Ground-state bootstrap of a chain of quartic oscillators

On the whole of ℝ³, with ħ = 1, H = 0.5p_x² + 0.5p_y² + 0.25p_z² + V and
  V = 0.1(x⁴ + y⁴ + z⁴) + 0.5(xy + yz).
Bound the ground energy E₀ on both sides.

Bounds, including derived ones, are rounded outwards (lower ones down, upper ones up). Widths, growth factors and percentages come from the printed numbers.

Expanded, V = 0.1x⁴ + 0.1y⁴ + 0.1z⁴ + 0.5xy + 0.5yz. The ground state is invariant under (x, y, z) → (−x, −y, −z). The partial derivatives of V are
  V_x = 0.4x³ + 0.5y
  V_y = 0.4y³ + 0.5x + 0.5z
  V_z = 0.4z³ + 0.5y
Stationarity, ⟨[H, O]⟩ = 0, gives
  O = xp_x: ⟨p_x²⟩ = 0.4⟨x⁴⟩ + 0.5⟨xy⟩
  O = yp_y: ⟨p_y²⟩ = 0.4⟨y⁴⟩ + 0.5⟨xy⟩ + 0.5⟨yz⟩
  O = zp_z: ⟨p_z²⟩ = 0.8⟨z⁴⟩ + ⟨yz⟩
  O = xp_y − yp_x: −0.4⟨x³y⟩ + 0.4⟨xy³⟩ + 0.5⟨x²⟩ + 0.5⟨xz⟩ − 0.5⟨y²⟩ = 0
  O = 0.5xp_z − zp_x: −0.4⟨x³z⟩ + 0.2⟨xz³⟩ + 0.25⟨xy⟩ − 0.5⟨yz⟩ = 0
So E₀ = ⟨ε⟩, with ε = 0.3x⁴ + 0.3y⁴ + 0.3z⁴ + xy + yz.

Every state has ⟨O†O⟩ ≥ 0, and the ground state also has ⟨O†[H, O]⟩ ≥ 0, as O cannot lower its energy. For O = ∂_x + W, with a polynomial W, these are ⟨P⟩ ≥ 0 and ⟨N⟩ ≥ 0, where
  P = xV_x + W² − W_x, N = ½V_xx − 2WV_x + 0.5W_x² + 0.5W_y² + 0.25W_z², and likewise in the other variables, with their own ⟨p²⟩ from above as the first term of P.

From below:
  O = ∂_x + 0.7x + 0.3y − 0.1z: P₁ = 0.4x⁴ + 0.49x² + 0.92xy − 0.14xz + 0.09y² − 0.06yz + 0.01z² − 0.7
  O = ∂_y + 0.3x + 0.7y + 0.4z: P₂ = 0.4y⁴ + 0.09x² + 0.92xy + 0.24xz + 0.49y² + 1.06yz + 0.16z² − 0.7
  O = ∂_z − 0.1x + 0.4y + 0.8z: P₃ = 0.8z⁴ + 0.01x² − 0.08xy − 0.16xz + 0.16y² + 1.64yz + 0.64z² − 0.8
  ε − 0.5P₁ − 0.5P₂ − 0.25P₃ = 0.1x⁴ + 0.1y⁴ + 0.1z⁴ − 0.2925x² + 0.1xy − 0.01xz − 0.33y² + 0.09yz − 0.245z² + 0.9
This equals −0.1 + Σ vᵀGv, where the positive pivots of G's Gaussian elimination show that it is a sum of squares:
  v = (z², y², x², 1), G = [0.1, 0, 0, −0.1515; 0, 0.1, 0, −0.2075; 0, 0, 0.1, −0.17575; −0.1515, −0.2075, −0.17575, 1], pivots ≈ 0.10, 0.10, 0.10, 0.031
  v = (z, y, x), G = [0.058, 0.045, −0.005; 0.045, 0.085, 0.05; −0.005, 0.05, 0.059], pivots ≈ 0.058, 0.050, 6.1×10⁻⁴
Hence E₀ ≥ −0.1.

From above:
  O = ∂_x + 1.25x + 0.138y + 0.014z: N₄ = −x⁴ − 0.1104x³y − 0.0112x³z + 0.6x² − 1.25xy − 0.138y² − 0.014yz + 0.790821
  O = ∂_y + 0.138x + 1.15y + 0.24z: N₅ = −0.1104xy³ − 0.92y⁴ − 0.192y³z − 0.138x² − 1.15xy − 0.378xz + 0.6y² − 1.15yz − 0.24z² + 0.685172
  O = ∂_z + 0.014x + 0.24y + 1.58z: N₆ = −0.0112xz³ − 0.192yz³ − 1.264z⁴ − 0.014xy − 0.24y² − 1.58yz + 0.6z² + 0.652998
  −ε − 0.4N₄ − 0.5N₅ − 0.3N₆ = 0.1x⁴ + 0.04416x³y + 0.00448x³z + 0.0552xy³ + 0.00336xz³ + 0.16y⁴ + 0.096y³z + 0.0576yz³ + 0.0792z⁴ − 0.171x² + 0.0792xy + 0.189xz − 0.1728y² + 0.0546yz − 0.06z² − 0.8548138
This equals −1.25 + vᵀGv:
  v = (z², yz, y², xz, xy, x², 1), G = [0.0792, 0.0288, −0.032, 0.00168, −0.026, −0.026, −0.03; 0.0288, 0.064, 0.048, 0.026, 0.024, −0.038, 0.0273; −0.032, 0.048, 0.16, −0.024, 0.0276, −0.027, −0.0864; 0.00168, 0.026, −0.024, 0.052, 0.038, 0.00224, 0.0945; −0.026, 0.024, 0.0276, 0.038, 0.054, 0.02208, 0.0396; −0.026, −0.038, −0.027, 0.00224, 0.02208, 0.1, −0.0855; −0.03, 0.0273, −0.0864, 0.0945, 0.0396, −0.0855, 0.3951862], pivots ≈ 0.079, 0.054, 0.081, 0.0069, 0.0057, 0.027, 0.011
Hence E₀ ≤ 1.25.

Give weight 1 to x, y and z and weight 2 to each momentum. Both conditions, for all O up to a total weight, and stationarity, for products of two such O, form a semidefinite program in the moments. Its least and greatest ⟨H⟩ bound E₀, and its duals are checked exactly. The width between the bounds is relative to the zero-point energy, E₀ − min V ≈ 1.53.

constraints | free moments | lower | upper | width | seconds
⟨V⟩ with position moments only | 21 | −0.8839 | none | — | 0.01
weight 2, without ⟨O†[H, O]⟩ ≥ 0 | 18 | 0.03 | none | — | 0.02
weight 2 (13 operators) | 18 | 0.03 | 1.00 | 0.63 | 0.03
weight 3 (32 operators) | 52 | 0.634 | 0.76 | 0.082 | 0.2
weight 4 (71 operators) | 109 | 0.64861 | 0.668 | 0.013 | 2
weight 5 (140 operators) | 225 | 0.6489473 | 0.649041 | 6.1×10⁻⁵ | 40

Trial states give E₀ ≤ 0.79 (Hartree product) and E₀ ≤ 0.6489501 (24 oscillator states a variable). The bootstrap's upper bound passes the first at weight 3.

With constraints left out at weight 4, each bound's distance from the opposite end of the best interval, [0.6489473, 0.6489501], grows by the factor in brackets:

restriction | lower | upper
momenta appear in no product | 0.627 (×65) | 0.95 (×16)
no product of two momenta | 0.6472 (×5.1) | 0.679 (×1.6)
⟨O†[H, O]⟩ ≥ 0 only to weight 3, stationarity kept | 0.634 (×44) | 0.76 (×5.8)
⟨O†O⟩ only to weight 3 | 0.6416 (×22) | 0.703 (×2.8)
no O of weight 4 acts on y | 0.6423 (×20) | 0.717 (×3.6)

The same constraints bound other means. The further columns are uncertified.

mean of | certified at weight 4 | a loose optimum at weight 2, without ⟨O†[H, O]⟩ ≥ 0 | Hartree product state
x² | [0.816, 0.854] | 1.602 | 0.85
y² | [0.995, 1.072] | 2.08 | 1.09
z² | [0.724, 0.786] | 1.49 | 0.81
xy | [−0.515, −0.452] | −1.35 | −0.43
yz | [−0.547, −0.466] | −1.36 | −0.50
xz | [0.278, 0.340] | 1.00 | 0.36
x⁴ | [1.66, 1.78] | 2.566 | 1.73
p_x² | [0.438, 0.455] | 0.35 | 0.48

The loose optimum has ⟨x⁴⟩/⟨x²⟩² = 1.00, as if |x| took a single value, while the true ratio is in [2.27, 2.68]. A Gaussian with variances 0.52, 0.46 and 0.37, centred at (−0.5, 0.73, −0.61), gives E₀ ≤ 0.818, above the best upper bound by 11% of the zero-point energy. The harmonic approximation min V + ½Σω, with min V ≈ −0.884 and ω ≈ 0.90, 1.25, 1.68, gives 1.031, which is provably too high.